Building a superpotential for a potential that changes its power, one function at a time

In the continuum in three dimensions, H = −∇² + V(r) (ħ = 1, mass ½), with V(r) = 4√(1 + r⁴). Bound the lowest level E with ℓ = 0 and with ℓ = 1 by factorizing H. Errors are relative to the kinetic energy.

Bounds are rounded outwards (lower ones down, upper ones up). Errors come from the printed numbers, unless stated otherwise.

For ℓ = 0 and any φ(r), let A = d/dr − 1/r + φ. On reduced radial functions H = A†A + L, where L = V + φ′ + 2φ/r − φ², so E ≥ inf L (Barta), as A†A ≥ 0. If the solution of Au = 0 has a finite norm and energy, it gives the upper bound ⟨L⟩. Maximizing inf L is a convex problem. Of 33 candidate terms, each step adds the one that does best and can be rounded and proved in interval arithmetic, with near ties going to the shorter formula. A few of the others, picked by rank, are compared with it, using unrounded and uncertified optima. The tables give each step's bounds, L at a few radii, and the time to round and prove the lower bound. Errors are measured from the middle of the node count's interval.

1. Alone, r leaves an error of 13%. Using r/√(4 + r²) instead would make it 1.9 times as large, and using r/(4 + r²) instead would make it 2.7 times as large. With φ = 1.6r, L = 4.8 − 2.56r² + 4√(1 + r⁴) ≥ 7.87, tightest at r ≈ 0.91. Here u = r exp(−0.8r²).
2. Adding r e^(−r²) removes 94% of the error. That gain would be 90% as large with r/(1 + r²), under 1% with e^(−r) and under 1% with a constant. With φ = 1.83r − 0.432r e^(−r²), L = 5.49 − 3.3489r² + 4√(1 + r⁴) − 1.296e^(−r²) + 2.44512r²e^(−r²) − 0.186624r²e^(−2r²) ≥ 8.191, tightest at r ≈ 0 and 1.2. Here u = r exp(−0.915r² − 0.216e^(−r²)).
3. Adding r e^(−0.25r²) removes 82% of the error. That gain would be 99.8% as large with r/(4 + r²), 43% with √r and 33% with 1/r. With φ = 1.93r − 0.377r e^(−r²) − 0.15r e^(−0.25r²), L = 5.79 − 3.7249r² + 4√(1 + r⁴) − 0.45e^(−0.25r²) + 0.654r²e^(−0.25r²) − 0.0225r²e^(−0.5r²) − 1.131e^(−r²) + 2.20922r²e^(−r²) − 0.1131r²e^(−1.25r²) − 0.142129r²e^(−2r²) ≥ 8.209, tightest at r ≈ 0, 0.79 and 1.5.

A validated node count gives 8.21291732 < E < 8.21291733, with a kinetic energy near 2.56.
step | lower | error | upper | error | L(0.1) | L(0.5) | L(0.84) | L(1.2) | L(2) | time
1 | 7.87 | 13% | 8.236 | 0.90% | 8.77 | 8.28 | 7.89 | 8.13 | 11.05 | 10 ms
2 | 8.191 | 0.86% | 8.21320 | 0.011% | 8.196 | 8.214 | 8.202 | 8.192 | 8.742 | 50 ms
3 | 8.209 | 0.15% | 8.2129241 | 0.00026% | 8.2100 | 8.2148 | 8.2094 | 8.2135 | 8.3054 | 0.1 s

Refitting without one term multiplies the final unrounded error by 100 (r), 50 (r e^(−r²)) and 5.3 (r e^(−0.25r²)).

For ℓ = 1, L = V + φ′ + 4φ/r − φ².

1. Alone, r leaves an error of 6.1%. Using r/√(25 + r²) instead would make it 1.3 times as large, and using r/(25 + r²) instead would make it 1.7 times as large. With φ = 1.8r, L = 9 − 3.24r² + 4√(1 + r⁴) ≥ 11.34, tightest at r ≈ 1.2. Here u = r² exp(−0.9r²).
2. Adding r/√(0.25 + r²) removes 58% of the error. That gain would be 76% as large with r e^(−0.25r²). With φ = 2r − 0.249r/√(0.25 + r²), L = 10 − 4r² + 4√(1 + r⁴) − 1.245/√(0.25 + r²) + 0.996r²/√(0.25 + r²) − 0.062001r²/(0.25 + r²) + 0.249r²/(0.25 + r²)^(3/2) ≥ 11.5, tightest at r ≈ 0 and 1.2. Here u = r² exp(0.249√(0.25 + r²) − r²).
3. Adding √(0.2 + r) removes 84% of the error. That gain would be 87% as large with √r. With φ = 1.8r − 1.16r/√(0.25 + r²) + 0.903√(0.2 + r), L = 8.8369182 − 0.815409r − 3.24r² + 4√(1 + r⁴) + 3.612√(0.2 + r)/r − 3.2508r√(0.2 + r) + 2.09496r√(0.2 + r)/√(0.25 + r²) + 0.4515/√(0.2 + r) − 5.8/√(0.25 + r²) + 4.176r²/√(0.25 + r²) − 1.3456r²/(0.25 + r²) + 1.16r²/(0.25 + r²)^(3/2) ≥ 11.597, tightest at r ≈ 0.62 and 1.1.

A validated node count gives 11.615162 < E < 11.615163, with a kinetic energy near 4.54.
step | lower | error | upper | error | L(0.3) | L(0.75) | L(1.1) | L(1.5) | L(2) | time
1 | 11.34 | 6.1% | 11.6221 | 0.15% | 12.72 | 11.77 | 11.36 | 11.56 | 12.53 | 10 ms
2 | 11.5 | 2.5% | 11.61595 | 0.017% | 11.77 | 11.73 | 11.53 | 11.56 | 11.88 | 50 ms
3 | 11.597 | 0.40% | 11.61539 | 0.0050% | 12.410 | 11.603 | 11.598 | 11.616 | 11.645 | 0.1 s

At step 3 the dual optimum (uncertified), the lowest-energy distribution that these terms can't rule out, puts probabilities 0.1422, 0.8321 and 0.0257 at r ≈ 0.6353, 1.127 and 3.213. Its ⟨r⟩ ≈ 1.11 and ⟨V⟩ ≈ 7.06 compare with the true 1.12 and 7.08.

These factorizations alone put the excitation energy between 3.384 and 3.407.